Relaxation rate of a birth–death process with stimulated and spontaneous emission

A count n = 0, 1, 2, … rises by one at rate b(n) = 0.2n(n − 1) + 3(n + 1) (pairwise autocatalysis + stimulated and spontaneous emission) and falls by one at rate d(n) = 0.1n(n − 1)(n − 2) + 8n²/(n² + 9) (three-body loss + sigmoidal predation). Bound the generator's gap Δ, with no cut-off on n.

Bounds are rounded outwards (lower ones down, upper ones up), and the constant B in Hardy's inequality is rounded up. Percentages come from the printed bounds.

For any observable f, the differences f(n+1) − f(n) decay under a tridiagonal matrix whose row n is −d(n), a(n) = b(n) + d(n+1), −b(n+1). Constants drop out, so its lowest level is Δ. A positive trial vector with successive ratios v(n) gives Chen's Barta-type bound Δ ≥ inf κ(n), κ = a(n) − d(n)/v(n−1) − b(n+1)v(n).
With v = 1, κ = (3n⁶ − n⁵ + 13n⁴ − 139n³ − 426n² + 270n − 1980)/[10(n² + 9)(n² + 2n + 10)], and runs −2.2, −113/65, −108/65, −1.28, −0.238, 129/85, …. Its least value is at n = 0, and gives no bound.

From π(n+1)/π(n) = b(n)/d(n+1), the equilibrium π runs 0.0030, 0.011, 0.028, 0.057, 0.099, 0.145, 0.174, 0.169, 0.135, 0.089, 0.050, 0.024, 0.010, 0.0036, …, with median 6. Hardy's inequality gives Δ ≥ 1/(4B), where B is the largest product of a tail's probability and the resistance Σ1/(πb) between it and the median. From the unrounded π, the largest on each side are 0.00303 × 131 for n ≤ 0 and 0.314 × 0.396 for n ≥ 8. So Δ ≥ 1/(4 × 0.397) ≥ 0.629.

To force κ ≥ x, take p(n) = b(n+1)v(n) from the pivots p(n) = a(n) − x − b(n)d(n)/p(n−1). Long values of b, d and a are shown to five digits, but used unrounded:
n | b | d | a | p at x = 2.03, rounded down | at 2.04, up
0 | 3 | 0 | 3.8 | 1.77 | 1.76
1 | 6 | 0.8 | 110/13 | 3.719 | 3.695
2 | 9.4 | 32/13 | 14 | 5.748 | 5.698
3 | 13.2 | 4.6 | 20.72 | 8.126 | 8.024
4 | 17.4 | 7.52 | 2489/85 | 11.14 | 10.94
5 | 22 | 202/17 | 40.4 | 14.9 | 14.47
6 | 27 | 18.4 | 1588/29 | 19.38 | 18.39
7 | 32.4 | 805/29 | 5330/73 | 24.57 | 22.07
8 | 38.2 | 40.614 | 95.8 | 30.62 | 23.47
9 | 44.4 | 57.6 | 123.74 | 38.18 | 12.74
10 | 51 | 8648/109 | 10234/65 | 49.43 | −162.2
11 | 58 | 6919/65 | 3358/17 | 70.59 | –
12 | 65.4 | 2372/17 | 21769/89 | – | –
As p(11) ≥ b(12), continue with v = 1. Then κ(12 + j) − 2.03 ≥ (30j⁶ + 2150j⁵ + 64127j⁴ + 1017100j³ + 9022555j² + 42276750j + 81255618)/[100(j² + 26j + 178)(j² + 24j + 153)] ≥ 0, so Δ ≥ 2.03. The pivot −162.2 shows that a finite block has a level at or below 2.04, so Δ ≤ 2.04.

The same two tests, with x optimized:
pivots kept | tail v | Δ ≥ | Δ ≤ | width over the best upper bound | seconds
2 | 1 | none | 2.94 | – | 0.2
5 | 1 | none | 2.24 | – | 0.2
7 | 1 | 1.34 | 2.106 | 38% | 0.2
9 | 1 | 1.990 | 2.053 | 3.1% | 0.2
11 | 1 | 2.0288 | 2.0360 | 0.35% | 0.2
14 | 1 | 2.03208 | 2.03228 | 0.0098% | 0.2
16 | 1 | 2.03214 | 2.03216 | <0.001% | 0.2

So 2.03214 ≤ Δ ≤ 2.03216, a width of under 0.001% of the upper bound. Hardy reaches 31% of that bound. The test function n has ⟨b⟩/Var n ≈ 30.3/5.27, about 2.83 times that bound (uncertified).